The magnetization curve of the spin-1 Heisenberg cross-coupled ladder

Each cell n ∈ ℤ has spins aₙ and bₙ of length 1 (ħ = 1), and

H = H₀ − h Sᶻ_total, with H₀ = Σₙ [aₙ·aₙ₊₁ + bₙ·bₙ₊₁ + aₙ·bₙ + aₙ·bₙ₊₁ + bₙ·aₙ₊₁].

Bound M, the ground state's Sᶻ per cell, for h ≥ 0.

Bounds on energies, M and h are rounded outwards (lower ones down, upper ones up). Widths come from the printed bounds.

Let e(h) be the ground-state energy per cell. At h = 5.25, the translates of

K = 0.65 a₁·a₂ + 0.35 a₂·a₃ + b₁·b₂ + 0.8 a₁·b₁ + 0.2 a₂·b₂ + a₁·b₂ + 0.55 b₁·a₂ + 0.45 b₂·a₃ − 2.2 aᶻ₁ − 2.15 aᶻ₂ − 0.9 aᶻ₃ − 2 bᶻ₁ − 3.25 bᶻ₂

add up to H. The lowest sectors of K begin at −6.850 for total Sᶻ = 1 (45 states), −7.059 for 2 (30), −7.0873 for 3 (15) and −6.666 for 4 (5). So e(5.25) ≥ −7.088.

Below, L ≤ e comes in the same way from clusters of up to six spins, with the best added operator that cancels between translates. These are separate certificates, which are not printed, and L(5.25) = −6.889 improves on the bound from K. A matrix-product state with ⟨H₀⟩ ≤ ε and magnetization m (both rounded safely) gives e ≤ U = ε − hm, rounded up. Reversing all spins shows that M ≥ 0 for h > 0. A ground state at h is a trial state at h′, so (h′ − h)M ≤ U(h) − L(h′), and the best h′ on each side gives the last column. A cluster certificate proves M = 2 for h > 8.001.

h | ε | m | U | L | proved M
0 | −3.7582 | 0 | −3.7582 | −4.00001 | within ±0.27
0.75 | −3.7069 | 0.1241 | −3.7999 | −4.025 | 0 to 0.43
1.5 | −3.5229 | 0.2868 | −3.9531 | −4.156 | 0 to 0.62
2.25 | −3.1969 | 0.4604 | −4.2328 | −4.442 | 0.13 to 0.79
3 | −2.7251 | 0.6401 | −4.6454 | −4.878 | 0.32 to 0.99
3.75 | −2.1053 | 0.8236 | −5.1938 | −5.407 | 0.50 to 1.14
4.5 | −1.3354 | 1.0103 | −5.8817 | −6.116 | 0.66 to 1.33
5.25 | −0.4127 | 1.1995 | −6.71 | −6.889 | 0.86 to 1.48
6 | 0.6674 | 1.3915 | −7.6816 | −7.875 | 1.05 to 1.65
6.75 | 1.9165 | 1.5873 | −8.7977 | −8.917 | 1.27 to 1.81
7.5 | 3.3668 | 1.7908 | −10.0642 | −10.167 | 1.52 to 1.92
8.25 | 5 | 2 | −11.5 | −11.5 | 2

The trial magnetization rises at every step of this grid until it saturates.

At h = 3.75, the rows 2.25 and 5.25 give (−4.442 + 5.1938)/1.5 ≤ M ≤ (−5.1938 + 6.889)/1.5. That interval depends on the cluster (a run of sites in the order a₁, b₁, a₂, …) as follows. The row a₁…a₃ beats the −7.088 of K on the same cluster, because K has only simple weights and no other added operator.

best of up to three clusters of each length, by the sum of both L | L(2.25) | L(5.25) | M(3.75) | width, as a part of saturation | time
a₁…b₂ | −5.12501 | −7.25001 | 0.04 to 1.38 | 67% | 0.3 s
a₁…a₃ | −4.754 | −7.065 | 0.29 to 1.25 | 48% | 0.9 s
first table (up to 6 spins) | −4.442 | −6.889 | 0.50 to 1.14 | 32% | 3 s

The rounded table can't prove an exactly flat plateau, but it limits how wide one can be. A state of magnetization M has ⟨H₀⟩ ≥ L + hM for every row of the first table. To be a ground state it must lie at or below every trial energy, which is possible only between the fields listed here for chosen values of M.

M | ⟨H₀⟩ ≥ | lowest h | highest h
0 | −4.00001 | 0 | (−3.5229 + 4.00001)/0.2868 ≤ 1.67
1 | −1.616 | (−1.616 + 2.7251)/(1 − 0.6401) ≥ 3.08 | (0.6674 + 1.616)/(1.3915 − 1) ≤ 5.84